The vertical singlet–triplet gap of methyl acrylate, by partitioning

Methyl acrylate, C₄H₆O₂, has the SMILES C=CC(=O)OC, whose order numbers its heavy atoms. Its heavy atoms are held planar, with these (x, y, z) in Å and their images under x → −x: C1 (0, 0.03, −2.51), C2 (0, −0.58, −1.32), C3 (0, 0.21, −0.06), O4 (0, 1.42, 0.02), O5 (0, −0.62, 1.01), C6 (0, 0.04, 2.29), H on C1 (0, 1.12, −2.57), H on C1 (0, −0.52, −3.44), H on C6 (0.89, 0.66, 2.40), H on C6 (0, −0.76, 3.03). The other hydrogens lie on the outer bisectors, with C–H = 1.09 Å. π means odd in x. Ĥ is the Coulomb Hamiltonian of 8 π electrons (38 more are frozen) in 7 orbitals: π₁² π₂² π₃² π₄² of Hartree–Fock (RHF) in cc-pVDZ, and the 3 virtual π combinations closest to the STO-3G space. Its rounded integrals define a finite-basis problem, not the continuum one. Energies are in mEh, with totals counted from E(RHF) = −304.702 Eh. The Fock levels are π₁ −665 (39% on O5), π₂ −551 (26% on O4), π₃ −458 (49% on O5), π₄ −390 (47% on C2), π₅ 191 (37% on C1), π₆ 364 and π₇ 633 (52% on H). Percentages are uncertified weights of orbitals on atoms (all H together) and, below, of vectors in excitations i → a of the RHF determinant (only the largest are listed). The active orbitals are then relaxed to minimize the mean energy of the two states below (CASSCF), and keep their names.

Bound G = E(triplet) − E(singlet) between the lowest states of each spin in these orbitals (labels in Cs), from growing sets of perturbatively selected configurations. Bounds are rounded outwards. Widths are taken from the printed bounds; other table entries, intermediate steps and diagnostics use unrounded values.

As an exception, the bounds on G come from the printed bounds on the two energies. The Ritz bound U is rounded up.

Each set starts from the heaviest configuration in its spin's lowest state, as found by an untimed diagonalization. The kept configurations give a Ritz bound U, with residual r. Replacing Ĥ's block among the others by anything smaller gives a lower bound, as a small Schur complement. Two choices are a flat floor q, and a scaled diagonal U + κ(D − U), with D each configuration's mean energy. The best q and κ are found from that whole block, and proved by Cholesky factorizations. For small r, the scaled bound is usually about U − e₂/κ, where e₂ = Σr²/(D − U) is the second-order correction.

The singlet (490 ¹A′ states) starts from RHF's occupations. Its largest second-order terms are 8.70 (π₄² → π₅²), 4.01 (π₄² → π₆²) and 3.34 (π₂ π₄ → π₅ π₆). With a residual norm of 243.56 and q = 279, the flat bound is 140.99 − √(138.01² + 243.56²) ≈ −139.0.
kept | ms | U | ‖r‖ | q | flat bound | e₂ | κ | scaled bound | state that limits κ
1 | 53 | 3.0 | 244 | 279 | −139.0 | 48.4 | 0.40 | −95.8 | 17% π₃ π₄ → π₅²
6 | 49 | −24.0 | 209 | 294 | −128.6 | 29.5 | 0.50 | −79.1 | 26% π₃ → π₅
16 | 49 | −38.2 | 174 | 306 | −113.4 | 17.8 | 0.56 | −69.6 | 34% π₃ → π₅
44 | 49 | −56.7 | 80.7 | 537 | −68.8 | 3.47 | 0.60 | −62.9 | 28% π₂ π₄ → π₅ π₇
104 | 61 | −60.06 | 36.4 | 748 | −61.85 | 0.514 | 0.60 | −60.96 | 28% π₂ π₄ → π₅ π₇
221 | 100 | −60.586 | 10.4 | 806 | −60.720 | 0.0420 | 0.69 | −60.650 | 17% π₁ π₂ π₃ → π₅ π₆²
With 104 kept, the scaled bound is 0.33 under the uncertified −60.632, and the flat one 1.2. Plain U − e₂ is no bound: with 1 kept it gives −45.4, above that −60.632.

The triplet (588 ³A′ states) starts from π₄ → π₅. Its largest second-order terms are 95.8 (π₄ → π₆), 6.50 (π₂ → π₆) and 4.72 (π₃ → π₆). With a residual norm of 250.76 and q = 220, the flat bound is 213.75 − √(6.25² + 250.76²) ≈ −37.1.
kept | ms | U | ‖r‖ | q | flat bound | e₂ | κ | scaled bound | state that limits κ
1 | 81 | 207.6 | 251 | 220 | −37.1 | 139 | 0.05 | −23.1 | 50% π₃ → π₅
5 | 81 | 127.5 | 211 | 350 | −0.6 | 33.0 | 0.40 | 55.1 | 15% π₂ π₄ → π₅²
16 | 78 | 111.9 | 174 | 418 | 31.3 | 20.1 | 0.44 | 68.2 | 19% π₃ π₄ → π₅²
50 | 76 | 95.6 | 112 | 603 | 69.1 | 6.77 | 0.57 | 83.1 | 27% π₂ → π₇
121 | 85 | 88.8 | 45.4 | 613 | 84.4 | 0.904 | 0.58 | 87.0 | 27% π₂ → π₇
265 | 140 | 87.83 | 15.1 | 738 | 87.45 | 0.101 | 0.67 | 87.67 | 17% π₃ → π₇
With 121 kept, the scaled bound is 0.72 under the uncertified 87.721, and the flat one 3.3. Plain U − e₂ is no bound: with 5 kept it gives 94.5, above that 87.721. Ignoring the signs outside the kept 121, as Gershgorin's discs do, would cut κ from 0.58 to −0.09.

Row by row, with the better lower bound, G lies in [−26.1, 303.4], [79.1, 206.6], [106.4, 181.5], [139.8, 158.5], [147.06, 149.76] and [148.256, 148.480]. The last is [4.0342, 4.0404] eV, with a width of 0.15% of the uncertified |G| = 148.4 mEh. In this space the singlet is lower, as row 2 is the first to show.

Varying C2–C3 (moving its two sides rigidly), with new orbitals and about 45% kept:
C2–C3 | singlet | energy | triplet | energy | G
1.30 Å | ¹A′, 92% RHF's occupations | [−30.036, −29.945] | ³A′, 85% π₄ → π₅ | [104.82, 105.00] | [134.765, 135.036]
1.49 Å | ¹A′, 92% RHF's occupations | [−60.650, −60.586] | ³A′, 76% π₄ → π₅ | [87.67, 87.83] | [148.256, 148.480]
1.60 Å | ¹A′, 92% RHF's occupations | [−53.267, −53.213] | ³A′, 69% π₄ → π₅ | [99.71, 99.88] | [152.923, 153.147]
1.80 Å | ¹A′, 92% RHF's occupations | [−20.884, −20.846] | ³A′, 58% π₄ → π₅ | [136.88, 136.99] | [157.726, 157.874]

So G rises at each step from 1.30 Å to 1.80 Å.